When does the finite-range well (1 − r)²(1 + 2r) first bind in the d wave? Pointwise and averaged bounds

Take H = −∇² − g v(r) (ħ = 1, mass ½) in the continuum in three dimensions, with v(r) = (1 − r)²(1 + 2r) for r < 1 and v = 0 beyond. Bound states with ℓ = 2 appear at g = g₁, g₂, …. Write the radial function at zero energy as r²f, and bound g₁ by iterating from f₀ = 1 − 5r/6. Compare the start 1 − 5r²/7, and the case of ℓ = 3.

Bounds are rounded outwards (lower ones down, upper ones up), and Temple's parameter ρ is rounded down. Errors and gaps come from the printed numbers.

Let h = Gf be the bounded solution of −h″ − 6h′/r = v f on r ≤ 1 with h′(1) = −5h(1), which joins on to the radial function 1/r³ outside. G has a positive kernel and eigenvalues 1/gⱼ, so g₁ lies between the extremes of f/Gf for any positive f (Collatz–Wielandt). Put fₙ₊₁ = Gfₙ.

v f₀ = 1 − 5r/6 − 3r² + 9r³/2 − 5r⁴/3
f₁ = 17/900 − r²/14 + 5r³/144 + r⁴/12 − 9r⁵/100 + 5r⁶/198
f₀/f₁ has an interior minimum just above 50.1 at r ≈ 0.13, and has its maximum (1/6)/(71/92400) = 15400/71 ≈ 216.90 at r = 1. Then f₂, f₃ and f₄ are found in the same way, but not written out.

G is symmetric, so aᵢ₊ⱼ = ∫₀¹ r⁶ v fᵢ fⱼ dr depends only on i + j, and each aₖ/aₖ₊₁ is a Rayleigh quotient above g₁.
a₀ = 1/7 − 5/24 − 83/324 + 7/10 − 65/132 + 25/216 = 52/31185 ≈ 0.001667468
a₁ = 15937/918918000 ≈ 0.00001734322, a₀/a₁ = 4596800/47811 ≈ 96.14524
a₂ ≈ 1.98981808×10⁻⁷, a₁/a₂ ≈ 87.15984
a₃ ≈ 2.36003371×10⁻⁹, a₂/a₃ ≈ 84.31312
a₄ ≈ 2.83489147×10⁻¹¹, a₃/a₄ ≈ 83.24953

Temple's inequality needs a number ρ ≤ g₂. Here Tr G = ∫₀¹ r v dr/5 = 3/100 = 0.03, so g₁ ≤ a₁/a₂ ≤ 87.16 gives g₂ ≥ 1/(3/100 − 1/87.16) ≥ 53.9, which is no use, being below g₁. Likewise Tr G² = 629/3307500 ≈ 0.00019017 gives g₂ ≥ 130. With ρ = 130, g₁ ≥ (ρaₖ₊₁ − aₖ)/(ρaₖ₊₂ − aₖ₊₁) if the numerator is positive, and k = 0 gives about 0.000587151/(8.52441×10⁻⁶). The row for fₙ gives the extremes of fₙ₋₁/fₙ, and then Temple's lower and Rayleigh's upper bound from the unrounded moments up to a₂ₙ, each pair with its relative gap.

iterate | least ratio | greatest | gap/g₁ | Temple | Rayleigh | gap/g₁
f₁ | 50.1 | 217 | 202% | 68.8 | 87.2 | 22%
f₂ | 63.0 | 104.7 | 51% | 81.3 | 83.25 | 2.4%
f₃ | 72.1 | 89.6 | 21% | 82.33 | 82.65 | 0.39%
f₄ | 77.3 | 85.2 | 9.6% | 82.479 | 82.537 | 0.070%

A validated node count gives 82.5115 < g₁ < 82.5116, and g₂ ≈ 190.2. Measured from the middle of that interval, the last step divided the least ratio's error by 2.0 and Rayleigh's by 5.4. Knowing g₂ ≥ 190 would raise Temple's bound at f₂ to 82.420, and cut its error from 1.5% to 0.11%.

Starting instead from f₀ = 1 − 5r²/7:
v f₀ = 1 − 26r²/7 + 2r³ + 15r⁴/7 − 10r⁵/7
f₁ = 61/2450 − r²/14 + 13r⁴/126 − r⁵/25 − 5r⁶/154 + 5r⁷/294
f₀/f₁ has its minimum 1/(61/2450) = 2450/61 ≈ 40.164 at r = 0, and has its maximum (2/7)/(41/34650) = 9900/41 ≈ 241.46 at r = 1. Then f₂ is found in the same way, but not written out.
a₀ = 1/7 − 31/63 + 1/5 + 235/539 − 5/21 − 75/637 + 25/343 = 8471/2207205 ≈ 0.003837885
a₁ ≈ 0.000038087212, a₀/a₁ = 273613300/2715341 ≈ 100.7657
a₂ ≈ 4.2944428×10⁻⁷, a₁/a₂ ≈ 88.68953
So a₁/a₂ gives g₁ ≤ 88.7, an error of 7.5% instead of 5.7%, and f₁/f₂ lies between 59.2 and 108.2, a gap of 59% instead of 51%.

For ℓ = 3, the radial function is r³f, −h″ − 8h′/r = v f with h′(1) = −7h(1), and aᵢ₊ⱼ = ∫₀¹ r⁸ v fᵢ fⱼ dr. From f₀ = 1 − 7r/8:
v f₀ = 1 − 7r/8 − 3r² + 37r³/8 − 7r⁴/4
f₁ = 11/840 − r²/18 + 7r³/240 + 3r⁴/44 − 37r⁵/480 + 7r⁶/312
f₀/f₁ has an interior minimum just above 72 at r ≈ 0.13, and has its maximum (1/8)/(347/1441440) = 180180/347 ≈ 519.25 at r = 1.
v f₁ = 11/840 − 239r²/2520 + 31r³/560 + 31r⁴/132 − 397r⁵/1440 − 177r⁶/1430 + 647r⁷/1760 − 691r⁸/3120 + 7r⁹/156
f₂ = 3499/25225200 − 11r²/15120 + 239r⁴/110880 − 31r⁵/33600 − 31r⁶/10296 + 397r⁷/141120 + 59r⁸/57200 − 647r⁹/253440 + 691r¹⁰/530400 − 7r¹¹/30888
f₁/f₂ has its minimum (11/840)/(3499/25225200) = 330330/3499 ≈ 94.407 at r = 0, and has its maximum (347/1441440)/(47483/41167526400) = 9910320/47483 ≈ 208.71 at r = 1.
a₀ = 1/9 − 7/40 − 13/64 + 29/48 − 371/832 + 7/64 = 23/37440 ≈ 0.0006143162
a₁ ≈ 3.306440×10⁻⁶, a₀/a₁ = 68643960/369463 ≈ 185.7939
a₂ ≈ 2.076435×10⁻⁸, a₁/a₂ ≈ 159.2364
a₃ ≈ 1.384752×10⁻¹⁰, a₂/a₃ ≈ 149.9500
a₄ ≈ 9.482705×10⁻¹³, a₃/a₄ ≈ 146.0292
Tr G³ = 40493/99059360400 ≈ 4.0878×10⁻⁷ and g₁ ≤ a₁/a₂ ≤ 159.3 allow ρ = 183. Temple's quotient at f₂ is about (4.57661×10⁻⁹)/(3.50583×10⁻¹¹), so the moments give 130 ≤ g₁ ≤ 146.1, while f₁/f₂ lies between 94 and 209. These gaps are 11% and 81% of the node count's g₁ ≈ 142.5.